Certifying the spin gap of [4]radialene in the Hubbard model

The molecule is C₈H₈, with the SMILES C=C1C(=C)C(=C)C1=C. Its eight carbons, numbered in that order, have one π orbital each, and the eight bonds are 1–2–3–4, 5–6, 7–8, 2–7, 3–5 and 5–7. The Hamiltonian is H = −Σ tᵢⱼhᵢⱼ + U Σ nᵢ↑nᵢ↓, where hᵢⱼ = Σσ (c†ᵢσ cⱼσ + h.c.) hops along a bond. The hopping tᵢⱼ is 0.9 on 2–3, 2–7, 3–5 and 5–7, and 1.1 on the other bonds, with U = 2.

For eight π electrons in this finite lattice model, E(S) is the lowest energy with total spin S. Which spin lies lowest, and by how much?

Bounds are rounded outwards (lower ones down, upper ones up). Gaps and percentages come from the rounded numbers.

The Hückel levels are ±2.3213, ±1.1000 (twice) and ±0.5213, so eight free electrons close a shell below a gap of 1.0426. Atom by atom, the frontier orbitals are (0.45, 0.21, −0.21, −0.45, 0.21, 0.45, −0.21, −0.45) at −0.5213 and (0.45, −0.21, −0.21, 0.45, −0.21, 0.45, −0.21, 0.45) at 0.5213. Atoms 1, 3, 6 and 7 form one sublattice, against four in the other, so Lieb's theorem gives S = 0, but not the size of the gap. The table has the first four of the five possible spins.

S | multiplets | free electrons | E(S) ≤ (numerical eigenvector)
0 | 1,764 | −10.09 | −6.796
1 | 2,352 | −9.04 | −6.018
2 | 720 | −6.84 | −4.663
3 | 63 | −4.64 | −3.160

The trial states suggest Δ = E(1) − E(0) ≈ 0.778, but a positive lower bound on Δ needs a lower bound on E(1) above −6.796. We minimize ⟨H⟩ over moments for which ⟨A†B⟩ is a positive semidefinite matrix, and verify the dual solution in interval arithmetic. The sector enters as ⟨A†Z⟩ = 0 for Z = Σnᵢ − 8 and the total Sᶻ − S and S⁺, which annihilate a multiplet's top state. Moments are averaged over particle–hole conjugation and the eight permutations of the atoms that preserve H. Rung 0 draws A and B from 1, cᵢσ, nᵢ, nᵢ↑nᵢ↓, cᵢ↑cᵢ↓ and the spins Sᵢ, and each later rung adds a family, all together with adjoints, spin-rotated images and i ↔ j.

rung | added | moments | seconds | E(0) ≥ | E(1) ≥ | Δ ≥ | Δ ≤
0 | – | 34 and 56 | 0.2 | −10.086 | −9.043 | −2.247 | 4.068
1 | nᵢ↓cᵢ↑ on the 8 atoms | 42 and 73 | 0.2 | −7.027 | −6.395 | 0.401 | 1.009
2 | Sᶻᵢcⱼ↑ + S⁻ᵢcⱼ↓ on the 8 bonds | 64 and 122 | 0.3 | −6.869 | −6.173 | 0.623 | 0.851
3 | Sᶻᵢcₖ↑ + S⁻ᵢcₖ↓ on the 10 pairs i, k two bonds apart | 109 and 217 | 0.7 | −6.833 | −6.136 | 0.660 | 0.815
4 | nᵢcⱼ↑ on the 8 bonds | 149 and 306 | 1.2 | −6.831 | −6.100 | 0.696 | 0.813
5 | c†ⱼ↓cᵢ↑cᵢ↓ on the 8 bonds | 198 and 412 | 1.9 | −6.817 | −6.068 | 0.728 | 0.799
6 | c†ᵢσ cⱼσ′ and cᵢσ cⱼσ′ on the 8 bonds | 223 and 459 | 2.7 | −6.817 | −6.065 | 0.731 | 0.799
7 | the spin-½ parts of c†cc, one factor per atom, on the 12 connected triples | 416 and 923 | 24 | −6.804 | −6.045 | 0.751 | 0.786

Rung 1 is the first to prove Δ > 0, and the last bracket is 4.5% as wide as the expected gap. For the other spins, rung 1 without the condition on S⁺ gives E(S) ≥ −5.086 for all S ≥ 2. So the ground state is a singlet, and these bounds put every other spin at least 0.751 higher. Here the sectors are small enough for verified Cholesky factorizations of H − E. With the numerical eigenvectors they give −6.7970 ≤ E(0) ≤ −6.7969 and −6.0186 ≤ E(1) ≤ −6.0185, so 0.7783 ≤ Δ ≤ 0.7785. The differences of each rung's two lower bounds, 0.632, 0.696, 0.697, 0.731, 0.749, 0.752 and 0.759 from rung 1 on, are only estimates. At rung 7, a rotation-invariant mixture with only ⟨S²⟩ ≥ 2 has 416 moments and gives E(1) ≥ −6.592, a loss of 0.547. Keeping Sᶻ = 1 but dropping the condition on S⁺ gives −6.045, with no loss at these digits.

Some uncertified moments at rung 7, beside the symmetry-averaged trial states', are:

moment | S = 0, optimum | S = 0, trial | S = 1, optimum | S = 1, trial
⟨Sᶻ₁⟩ | 0.000 | 0.000 | 0.226 | 0.231
⟨Sᶻ₂⟩ | 0.000 | 0.000 | 0.024 | 0.019
⟨h₁₂⟩ | 1.645 | 1.652 | 1.255 | 1.261
⟨h₂₃⟩ | 0.600 | 0.593 | 0.793 | 0.795
electrons per orbital at −1.1000 | 1.920 | 1.920 | 1.864 | 1.875
electrons per orbital at −0.5213 | 1.860 | 1.870 | 1.109 | 1.086
electrons per orbital at 0.5213 | 0.140 | 0.130 | 0.891 | 0.914
electrons per orbital at 1.1000 | 0.080 | 0.080 | 0.136 | 0.124

For other values of U the first rungs give these lower bounds on Δ.

U | E(0) ≤ | E(1) ≤ | difference | rung 1 | rung 2 | rung 3 | rung 4 | rung 5 | rung 6 | rung 7
1 | −8.266 | −7.371 | 0.895 | 0.752 | 0.831 | 0.847 | 0.869 | 0.883 | 0.883 | 0.890
4 | −4.747 | −4.168 | 0.579 | −0.057 | 0.341 | 0.407 | 0.431 | 0.456 | 0.459 | 0.502
8 | −2.761 | −2.419 | 0.342 | −0.283 | 0.123 | 0.209 | 0.218 | 0.229 | 0.229 | 0.259
16 | −1.447 | −1.269 | 0.178 | −0.222 | 0.043 | 0.107 | 0.110 | 0.113 | 0.113 | 0.122